Closed-form bounds for peropyrene in the Hubbard model

The molecule is C₂₆H₁₄, with the SMILES c1cc2ccc3c4ccc5cccc6ccc(c7ccc(c1)c2c37)c4c56. Its 26 carbons, numbered in that order, have one π orbital each, and the 32 bonds are 1–2–…–22, 23–24, 25–26, 1–22, 3–23, 6–24, 7–25, 10–26, 14–26, 17–25, 18–24 and 21–23. The Hamiltonian is H = −t Σ hᵢⱼ + U Σ nᵢ↑nᵢ↓, where hᵢⱼ = Σσ (c†ᵢσ cⱼσ + h.c.) hops along a bond. Here t = 1 and U = 2, so energies are in units of t.

We bracket E₀, the lowest energy of this finite lattice model with 26 π electrons, from the bond graph and its spectrum. Working figures are rounded, while bounds come from interval arithmetic.

Bounds are rounded outwards (lower ones down, upper ones up), and working figures to the nearest. Gaps and percentages come from the printed bounds, and a percentage after “at least” is rounded down.

The graph is bipartite, with the 13 atoms 1, 3, 5, 7, 9, 11, 13, 15, 17, 19, 21, 24 and 26 on one sublattice and 13 on the other, so by Lieb's theorem the ground state has spin 0. Its adjacency matrix A has no zero eigenvalues, and the eigenvalues are ±x, where y = x² solves y¹³ − 32y¹² + 446y¹¹ − … − 324 = 0. So x = 2.6431, 2.3876, 2, 1.9190, 1.6825, 1.5435, 1.3097, 1.1159, 1 (twice), 0.8308, 0.8280 and 0.2846. Dropping the repulsion gives E₀ ≥ −2Σx ≥ −37.090.

At half filling the repulsion equals Σ(nᵢ − 1)². Shared equally among each atom's bonds, it leaves 32 dimers, whose lowest states are singlets at w/2 − √(w²/4 + 4), with w the mean of 2/degree over the two ends.

degrees | bonds | w | energy ≥
2 and 2 | 8 | 1 | −1.5616
2 and 3 | 12 | 5/6 | −1.6263
3 and 3 | 12 | 2/3 | −1.6943

These add up to −52.3400, worse than dropping the repulsion. Give each atom all of its repulsion and half of each hop. Its d neighbours act as one orbital with hopping √d/2, so that star's lowest energy is 0.5 − √(0.25 + d). With 14 of degree 2 and 12 of degree 3, E₀ ≥ −14×1.0000 − 12×1.3028 = −29.6336.

Langer and Mattis's bound splits H − 13 by spin, into two copies of Tσ + 0.5Σsᵢ(nᵢσ − ½), where Tσ is one spin's hopping and sᵢ = 2nᵢ,−σ − 1 = ±1 is conserved. With s the diagonal matrix of those signs, each is at least −½tr√(A² + 0.25 − 0.5(As + sA)). Changing sign on one sublattice reverses only the last term, so by concavity it can be dropped:
E₀ ≥ 13 − tr√(A² + 0.25) ≈ 13 − 2(2.6900 + 2.4394 + 2.0616 + 1.9831 + 1.7552 + 1.6225 + 1.4019 + 1.2228 + 2×1.1180 + 0.9697 + 0.9673 + 0.5753) = −26.8496, and the certified bound is E₀ ≥ −26.850.

From above, the free determinant has double occupancy 1/4 on each atom, so E₀ ≤ 13 − 2Σx ≤ −24.089.

The free determinant Φ can also be mixed with Σ(nᵢ↑ − ½)(nᵢ↓ − ½)Φ. Φ's bond orders pᵢⱼ = (sign A)ᵢⱼ are 0.670 (1–2), 0.588 (2–3), 0.512 (3–4), 0.524 (3–23), 0.757 (4–5), 0.535 (5–6), 0.516 (6–7), 0.525 (6–24) and 0.536 (23–24) up to symmetry. Before rounding, they have Σp⁴ = 4.189 over all pairs and Σp³ = 6.635 over bonds. By Wick's theorem the new state has norm² v = (26 + 2×4.189)/16 = 2.149, and lies (37.089 + 2×6.635)/(4v) = 5.858 above Φ. This two-state mixture has about −24.089 + 2.929 − √(2.929² + 4v), and gives E₀ ≤ −25.304.

With the two-state mixture, −26.850 ≤ E₀ ≤ −25.304, a gap of 6.1% of that state's binding energy from separate atoms. A matrix-product state of bond dimension 200 reaches −25.628, so at least 20% of that gap is on the upper side. The ground state is also a trial state at any other U′, with energy E₀ + (U′ − 2)D, where D = Σ⟨nᵢ↑nᵢ↓⟩. Langer and Mattis's bound is −34.035 at U′ = 0.5 and −20.448 at U′ = 4, so (−20.448 + 25.628)/2 ≤ D ≤ (−25.628 + 34.035)/1.5. The mean double occupancy D/26 therefore lies between 0.099 and 0.216.